Quantum free energy of scalar vibrations on the maple-leaf lattice with two types of bond at T = 1/8

The infinite maple-leaf lattice has sites A to F in each cell (r₁,r₂). With a bare letter meaning cell 0, the bonds of type 1 are the translates of A–B, A–C, A–D, A–E(0,−1), B–C, B–D(−1,0), B–F(0,−1), C–E(−1,0), C–F, D–E, D–F and E–F; those of type 2 are the translates of A–F(0,−1), B–E(−1,0) and C–D. Each site has one displacement u, with mass 1. Bonds have energy ½κ(u − u′)², with κ = 2 on type 1 and 1 on type 2. With ħ and Boltzmann's constant 1, bound W, the excess of the quantum over the classical free energy per mode.

Bounds are rounded outwards (lower ones down, upper ones up), and the gaps between them come from the printed numbers.

W is the mean of g = T ln(sinh y/y), y = 4√x, over the eigenvalues x = ω² of D, the matrix of force constants. As a sum of T ln(1 + x/ν²) over Matsubara frequencies ν, g(x) has derivatives of alternating sign. The largest absolute row sum of D is 18, so x ≤ 18.

Summing the squares in a row of Dᵏ gives the diagonal of D²ᵏ.
D²: 9² + 4×2² + 1² = 98; D⁴: 98² + 2×34² + 2×30² + 10² + 8² + 2×6² + 4×4² + 2×2² = 14024.

For k = 0, 1, …, the moments mₖ = ⟨xᵏ⟩ begin 1, 9, 98, 1148, 14024, 176304, 2263904, 29547968. The means of (18 − x)xᵏ begin 9, 64, 616, 6640, 76128, 909568.

A Gauss, Radau or Lobatto rule replaces the spectrum by a few weighted nodes with the same moments up to order K, fixing none, one or both ends of x's range as nodes. The others are the roots of a polynomial that is orthogonal under the weight which vanishes at those ends. The rule integrates a Hermite interpolant of g, whose remainder has one sign, so rules with a node at 0 give lower bounds and the others upper bounds.
K = 1: Lobatto gives (1/2) g(0) + (1/2) g(18), so W ≥ 0.840.
   Gauss gives g(9), so W ≤ 1.103.
K = 2: Radau gives (17/98) g(0) + (81/98) g(98/9), so W ≥ 1.025.
   Radau gives (81/98) g(64/9) + (17/98) g(18) ≈ 0.786 + 0.292, so W ≤ 1.078.
K = 3: Lobatto gives (181/1386) g(0) + 0.7940 g(77/8) + (91/1206) g(18) ≈ 0 + 0.9129 + 0.1268, so W ≥ 1.039.
   Gauss, from the roots of 17x² − 266x + 728, gives 0.3628 g(3.536) + 0.6372 g(12.11) ≈ 0.218 + 0.844, so W ≤ 1.062.
K = 4: Radau, from the roots of 91x² − 1714x + 7056, gives (137/1764) g(0) + 0.4142 g(6.078) + 0.50815 g(12.757) ≈ 0 + 0.3562 + 0.6945, so W ≥ 1.0507.
   Radau, from the roots of 181x² − 2542x + 5688, gives 0.2897 g(2.793) + 0.680810 g(11.2511) + (137/4644) g(18) ≈ 0.1482 + 0.8619 + 0.0496, so W ≤ 1.0597.
K = 5: Lobatto, from the roots of 711x² − 12218x + 43832, gives 0.06402 g(0) + 0.3423 g(5.103) + 0.579996 g(12.0816) + 0.013668 g(18) ≈ 0 + 0.26278 + 0.76691 + 0.02297, so W ≥ 1.0526.
   Gauss, from the roots of 137x³ − 3204x² + 20380x − 26704, gives 0.18551 g(1.7613) + 0.43398 g(8.3136) + 0.38051 g(13.312) ≈ 0.06832 + 0.45540 + 0.53369, so W ≤ 1.0575.
K = 6: Radau, from the roots of 1669x³ − 43493x² + 332290x − 671168, gives 0.04002 g(0) + 0.2096 g(3.186) + 0.4335 g(9.298) + 0.31686 g(13.576) ≈ 0 + 0.1174 + 0.4878 + 0.4497, so W ≥ 1.0549.
   Radau, from the roots of 6314x³ − 138793x² + 814670x − 951928, gives 0.1648 g(1.548) + 0.3823 g(7.573) + 0.4481 g(12.86) + 0.004825 g(18) ≈ 0.0552 + 0.3783 + 0.6155 + 0.0081, so W ≤ 1.0571.

Gaps are relative to the last row's midpoint, W ≈ 1.06, and some odd K are skipped.
K | W ≥ | W ≤ | gap/W
6 | 1.0549 | 1.0571 | 0.21%
7 | 1.0553 | 1.0566 | 0.12%
8 | 1.05582 | 1.05647 | 0.061%
10 | 1.05605 | 1.05628 | 0.022%
12 | 1.056134 | 1.056209 | 0.0071%
14 | 1.056161 | 1.056189 | 0.0026%
16 | 1.056169 | 1.056180 | 0.0010%
18 | 1.0561725 | 1.0561766 | 0.00039%
20 | 1.0561739 | 1.0561755 | 0.00015%
These rules and 20 exact moments took 0.2 s. The Wigner–Kirkwood series begins 3 − 784/45 + 83968/405 − 14360576/4725 ≈ −2846, with growing terms. Over a range of T, K = 8 gives:
T | W ≥ | W ≤
1/2 | 0.586461 | 0.586463
1/4 | 0.844636 | 0.844690
1/8 | 1.05582 | 1.05647
1/16 | 1.2036 | 1.2055
1/32 | 1.2986 | 1.3016

The derivatives of √x and ln x alternate too, so the K = 20 rules put the zero-point energy per mode at 1.43952 ≤ ⟨ω⟩/2 ≤ 1.43995. For the classical free energy T⟨ln(ω/T)⟩ they give only the upper bound 0.3837, since the lower rule has a node at ω = 0.